Stability against breakup of a biexciton on an ionized donor with hole mass 2 and electron mass 1 in a plane

Five point charges move in a continuous plane, with H = Σ pᵢ²/2mᵢ + Σᵢ<ⱼ qᵢqⱼ/rᵢⱼ and ħ = 1. Particles 1 to 5 have charges +1, +1, +1, −1, −1 and masses ∞, 2, 2, 1, 1. E is the bottom of the spectrum, with identical particles symmetric in space. Labels such as 14 name groups of particles. Is there a bound state, and by how much?

All bounds are rounded outwards (lower ones down, upper ones up). Percentages come from the printed numbers and, except the first trial function's, are rounded down.

By the HVZ theorem the continuum starts at the lowest breakup into two fragments. A trial energy proves binding only against lower bounds on those. A fragment with no attraction counts as 0, and a pair with attraction −g/r and ν = 1/mᵢ + 1/mⱼ has −2g²/ν. Triples are bounded below by a verified local energy (Barta) or by their pairs, and quadruples by a splitting into triples. Upper bounds come from Gaussians or from their own breakups. Rounded outwards:
14, 15: g = 1, ν = 1, energy −2
24, 25, 34, 35: g = 1, ν = 1.5, energy [−1.3334, −1.3333]
124, 125, 134, 135: [−2.0811, −2.0655], at least 3.2% below its pair 14
145: [−2.2576, −2.2402], at least 12% below its pair 14
234, 235: [−1.5287, −1.5181], at least 13% below its pair 24
245, 345: [−1.4961, −1.4861], at least 11% below its pair 24
1234, 1235: [−2.4446, −2.0655]
1245, 1345: [−4.7613, −3.7731]
2345: [−3.4667, −2.9428]

The breakups, up to symmetry, are:
fragments | their charges | energy
1245 + 3 | 0, +1 | [−4.7613, −3.7731]
234 + 15 | +1, 0 | [−3.5287, −3.5181]
124 + 35 | +1, 0 | [−3.4145, −3.3988]
2345 + 1 | 0, +1 | [−3.4667, −2.9428]
145 + 23 | −1, +2 | [−2.2576, −2.2402]
1234 + 5 | +2, −1 | [−2.4446, −2.0655]
245 + 13 | −1, +2 | [−1.4961, −1.4861]
123 + 45 | +3, −2 | 0
The lowest is 1245 + 3.

A first trial function is exp(−Σ aᵢⱼrᵢⱼ²), with a₁₄ = a₁₅ = 0.69, a₂₄ = a₂₅ = a₃₄ = a₃₅ = 0.13 and the rest zero. Its kinetic energy is Σaν ≈ (2 × 0.69 × 1 + 4 × 0.13 × 1.5) ≈ 2.16. Each ⟨1/r⟩ is √(2π/Ω), where Ω is the pair's resistance in a network of conductances aᵢⱼ: Ω₁₂ = Ω₁₃ = 4.571, Ω₁₄ = Ω₁₅ = 1.251, Ω₂₃ = 7.692, Ω₂₄ = Ω₂₅ = Ω₃₄ = Ω₃₅ = 4.372, Ω₄₅ = 2.105. The potential energy is 2 × 1.172 − 2 × 2.241 + 0.9038 − 4 × 1.199 + 1.728 ≈ −4.30. The total, about −2.14, is 55% short of −4.7613.

Sums of such Gaussians, symmetrized and with every aᵢⱼ locally optimized as a random search adds terms, under a growing cap on their widths, give in ball arithmetic the upper bounds U. Margins are relative, and rounded down.
Gaussians | U | margin below −4.7613 | below −3.7731 (no proof) | seconds
1 | −2.87 | −39.8% | −24.0% | 0.03
4 | −3.69 | −22.6% | −2.21% | 0.1
12 | −3.98 | −16.5% | 5.48% | 0.8
35 | −4.0767 | −14.4% | 8.04% | 2.4
100 | −4.0947 | −14.1% | 8.52% | 7.8
300 | −4.0976 | −14.0% | 8.60% | 41

The best U is 0.32 below the fragments' own upper bound, but two upper bounds prove nothing. Binding stays unproved until 1245 + 3 can be shown to lie above −4.0976. A separate splitting of H into triples gives E ≥ −6.243, so the binding energy is at most 2.47.

In the last trial state (⟨1/r⟩ is rounded so as to raise the energy, and ⟨r⟩ is uncertified):
pairs | qᵢqⱼ | ⟨1/r⟩ | ⟨r⟩ | ⟨r⟩ of the pair alone
12, 13 | +1 | 1.3163 | 1.09 | –
14, 15 | −1 | 3.0366 | 0.682 | 0.500
23 | +1 | 0.93182 | 1.53 | –
24, 25, 34, 35 | −1 | 1.8145 | 1.08 | 0.750
45 | +1 | 1.5717 | 1.00 | –